Density-matrix bounds for BS₂⁻ as its B–S bonds stretch, (12e, 10o)

The model geometry is linear, with these bond lengths in Å: each B–S 1.68. From there B–S1 and B–S2 are set to r = 1.4, 1.68, 2, 2.4, 2.9, 3.4 and 4.2 Å, the pieces moving rigidly. At each point H is the Coulomb Hamiltonian of 12 electrons in the 10 natural orbitals of a ¹Ag CASSCF/cc-pVDZ solution, with 13 inner orbitals (5 ag, 1 b₂g, 1 b₃g, 4 b₁u, 1 b₂u, 1 b₃u) kept full. This finite model is defined by its integrals in double precision, and its lower bounds say nothing about the continuum.

Orbitals at 1.68 Å (D2h labels; main atomic weights):
1 (b₂g), 2 (b₃g): nonbonding π; S 3p 99%
3 (b₂u), 4 (b₃u): π(B–S); S 3p 69%, B 2p 31%
5 (ag): σ(B–S); S 3p 64%, B 2s 32%
6 (b₁u): σ(B–S); S 3p 67%, B 2p 31%
7 (b₂u), 8 (b₃u): π*(B–S); B 2p 66%, S 3p 31%
9 (ag): σ*(B–S); B 2s 50%, S 3p 34%
10 (b₁u): σ*(B–S); B 2p 36%, S 3p 27%, non-valence 21%

E(r) is H's lowest singlet eigenvalue, in millihartree (mEh) from −819.880 hartree. The correlation energy will mean its depth below the restricted Hartree–Fock solution of H that is reached from Φ, the closed-shell determinant of these orbitals with most weight in that state. How do the lower bounds hold up along this path, and do MP2 or coupled cluster fall below them?

Energy bounds are rounded outwards (lower ones down, upper ones up), and MP2, CCSD and CCSD(T) energies towards E. The bounds' gaps, and the percentages that follow, come from the printed numbers.

⟨H⟩ is linear in the one- and two-electron density matrices (the moments), so its minimum under conditions that every state obeys is a lower bound, here certified in interval arithmetic. The minimizing moments are called the optimum. With annihilators a, occupations n = a†a and their total N, ⟨B†B⟩ ≥ 0 for any linear combination B of monomials aa (D), a†a† (Q) or a†a (G). For aaa (T1) or a†aa (T2), the three-electron terms cancel in ⟨B†B + BB†⟩ ≥ 0. The moments are spin-invariant, and obey the sum rules ⟨X(N − 12)⟩ = ⟨XS_z⟩ = 0 for X = 1 or a†a.

Full CI gives the trial state Ψ (¹Ag), which is numerically exact, so the gaps below are the lower bounds' own slack.
r | natural occupations | weight of Φ | correlation energy | E ≤
1.4 Å | 1.98 1.98 1.98 1.98 1.98 1.98 0.04 0.04 0.02 0.02 | 0.95 | 75.4 | 109.698
1.68 Å | 1.98 1.98 1.98 1.98 1.97 1.97 0.05 0.05 0.03 0.02 | 0.93 | 86.7 | −88.488
2 Å | 1.97 1.97 1.97 1.97 1.95 1.94 0.06 0.06 0.06 0.03 | 0.89 | 106 | −20.470
2.4 Å | 1.96 1.96 1.95 1.95 1.92 1.87 0.15 0.09 0.09 0.06 | 0.82 | 123 | 128.13
2.9 Å | 1.94 1.94 1.94 1.94 1.89 1.68 0.35 0.12 0.12 0.08 | 0.70 | 126 | 254.1
3.4 Å | 1.99 1.99 1.97 1.95 1.85 1.01 0.99 0.11 0.08 0.07 | 0.44 | 248 | 287.7
4.2 Å | 1.98 1.96 1.89 1.84 1.68 1.00 1.00 0.48 0.11 0.06 | 0.31 | 256 | 331.5

Lower bounds, with each gap as a share of the correlation energy:
r | DQ | DQG | DQG+T1 | DQG+T1+T2
1.4 Å | −273 (508%) | 96.82 (17%) | 103.11 (8.7%) | 109.310 (0.51%)
1.68 Å | −572 (558%) | −102.51 (16%) | −95.79 (8.4%) | −89.148 (0.76%)
2 Å | −829 (763%) | −40.03 (18%) | −31.59 (10%) | −22.145 (1.6%)
2.4 Å | −1019 (933%) | 92.5 (29%) | 103.2 (20%) | 122.18 (4.8%)
2.9 Å | −1213 (1164%) | 183.7 (56%) | 196.0 (46%) | 223.0 (25%)
3.4 Å | −1397 (679%) | 230.5 (23%) | 236.9 (20%) | 255.4 (13%)
4.2 Å | −1555 (737%) | 246.3 (33%) | 250.7 (32%) | 260.3 (28%)
mean seconds | 0.1 | 0.2 | 0.5 | 3.1

Next is the DQG optimum, uncertified. An eigenvalue is the least value of a condition's mean square over B with coefficients of norm 1 (– if above −10⁻⁵). At 2.9 Å, 3.4 Å and 4.2 Å another singlet is so close that the optimum may resemble a mixture of states.
r | DQG gap | largest difference from Ψ's occupations | T1 eigenvalue | T2 eigenvalue | gap closed by T1
1.4 Å | 12.878 | 0.0071 | −0.0051 | −0.0077 | 49%
1.68 Å | 14.022 | 0.011 | −0.0063 | −0.010 | 48%
2 Å | 19.56 | 0.020 | −0.012 | −0.019 | 43%
2.4 Å | 35.63 | 0.12 | −0.029 | −0.046 | 30%
2.9 Å | 70.4 | 0.65 | −0.058 | −0.070 | 17%
3.4 Å | 57.2 | 0.40 | −0.052 | −0.081 | 11%
4.2 Å | 85.2 | 0.36 | −0.060 | −0.092 | 5.2%

At 1.68 Å, Ψ has the leading weights |2222220000⟩ 0.933, |1122221100⟩ 0.0078, |2211221100⟩ 0.0049 (digits are occupations of that point's natural orbitals, in order). The DQG optimum violates T1, for example on orbitals 6 [σ(B–S)] and 9, 10 [σ*(B–S)]. For B = a₁₀↑a₉↑a₆↑ (braces are anticommutators), {B†, B} = n₆↑n₉↑n₁₀↑ + (1−n₆↑)(1−n₉↑)(1−n₁₀↑) = 1 − n₆↑ − n₉↑ − n₁₀↑ + n₆↑n₉↑ + n₆↑n₁₀↑ + n₉↑n₁₀↑ has the rounded mean 0.000 in Ψ, but −0.002 in that optimum. Alone, this inequality gives E ≥ −102.35, closing 1.1% of the gap.

That optimum also violates T2, for example on orbitals 5, 6 [σ(B–S)] and 9, 10 [σ*(B–S)]. Take B₁ = a†₉↓a₁₀↓a₅↑ and B₂ = a†₅↓a₆↓a₅↑.
rounded mean of | Ψ | DQG
{B₁†, B₁} = n₅↑(1−n₉↓)n₁₀↓ + (1−n₅↑)n₉↓(1−n₁₀↓) = n₉↓ − n₅↑n₉↓ + n₅↑n₁₀↓ − n₉↓n₁₀↓ | 0.0102 | 0.0097
{B₂†, B₂} = n₅↑(1−n₅↓)n₆↓ + (1−n₅↑)n₅↓(1−n₆↓) | 0.0095 | 0.0033
{B₁†, B₂} = [n₅↑ + (1−n₅↑)]a†₅↓a†₁₀↓a₉↓a₆↓ = a†₅↓a†₁₀↓a₉↓a₆↓ | 0.0069 | 0.0081
In the last column the cross term's size exceeds the Cauchy–Schwarz limit √(0.0097×0.0033) = 0.0057. For B = B₁ − B₂, ⟨B†B + BB†⟩ = 0.0097 + 0.0033 − 2×0.0081 = −0.0032, against 0.0059 in Ψ. Alone, this 2×2 block gives E ≥ −102.36, closing 1.1% of the gap.

At 4.2 Å, where the DQG gap is largest in mEh, Ψ has the leading weights |2222220000⟩ 0.311, |2222202000⟩ 0.310, |2221211100⟩ 0.092. The DQG optimum violates T1, for example on orbitals 1, 2 [nonbonding π] and 9 [B 2pπ]. For B = a₉↑a₂↑a₁↑, {B†, B} = n₁↑n₂↑n₉↑ + (1−n₁↑)(1−n₂↑)(1−n₉↑) = 1 − n₁↑ − n₂↑ − n₉↑ + n₁↑n₂↑ + n₁↑n₉↑ + n₂↑n₉↑ has the mean 0.030 in Ψ, but −0.039 in that optimum. Alone, this inequality gains next to nothing.

That optimum also violates T2, for example on orbitals 1, 2 [nonbonding π], 4, 8 [σ*(B–S)] and 9 [B 2pπ]. Take B₁ = a†₄↑a₂↑a₁↑ and B₂ = a†₈↑a₉↑a₂↑.
rounded mean of | Ψ | DQG
{B₁†, B₁} = n₁↑n₂↑(1−n₄↑) + (1−n₁↑)(1−n₂↑)n₄↑ = n₄↑ + n₁↑n₂↑ − n₁↑n₄↑ − n₂↑n₄↑ | 0.080 | 0.176
{B₂†, B₂} = n₂↑(1−n₈↑)n₉↑ + (1−n₂↑)n₈↑(1−n₉↑) | 0.025 | 0.042
{B₁†, B₂} = −[n₂↑ + (1−n₂↑)]a†₁↑a†₈↑a₉↑a₄↑ = −a†₁↑a†₈↑a₉↑a₄↑ | 0.007 | 0.119
In the last column the cross term's size exceeds the Cauchy–Schwarz limit √(0.176×0.042) = 0.086. For B = B₁ − 2B₂, ⟨B†B + BB†⟩ = 0.176 + 4×0.042 − 4×0.119 = −0.132, against 0.152 in Ψ. Alone, this 2×2 block gains next to nothing.

MP2, CCSD (iterated from the CISD amplitudes) and CCSD(T) are floating-point values for the same H, on the restricted Hartree–Fock solution that Φ relaxes to. A – means that the method was not run, the reference being too poor, or did not converge.
r | HOMO–LUMO gap (hartree) | MP2 | CCSD | CCSD(T)
1.4 Å | 0.60 | 118.5 | 111.58 | 109.96
1.68 Å | 0.53 | −77.4 | −85.0 | −88.10
2 Å | 0.45 | −1.1 | −13.7 | −19.41
2.4 Å | 0.36 | 170.7 | 137.7 | 131.1
2.9 Å | 0.25 | 315.7 | 263.5 | 258.6
3.4 Å | 0.09 | 296.6 | – | –
4.2 Å | 0.09 | 395.2 | – | –
All the values shown lie above the upper bounds, and so above E.

One point's lower bound and another's upper bound enclose E(4.2 Å) − E(1.68 Å), which the trial energies put at 419.988.
conditions | at least | at most | width over that
DQG | 246.3 − (−88.488) = 334.788 | 331.5 − (−102.51) = 434.01 | 24%
DQG+T1 | 250.7 − (−88.488) = 339.188 | 331.5 − (−95.79) = 427.29 | 21%
DQG+T1+T2 | 260.3 − (−88.488) = 348.788 | 331.5 − (−89.148) = 420.648 | 17%
DQG proves that 1.68 Å is the lowest of these points in this orbital space, whereas DQ cannot rule out 1.4 Å, 2 Å, 2.4 Å, 2.9 Å, 3.4 Å or 4.2 Å.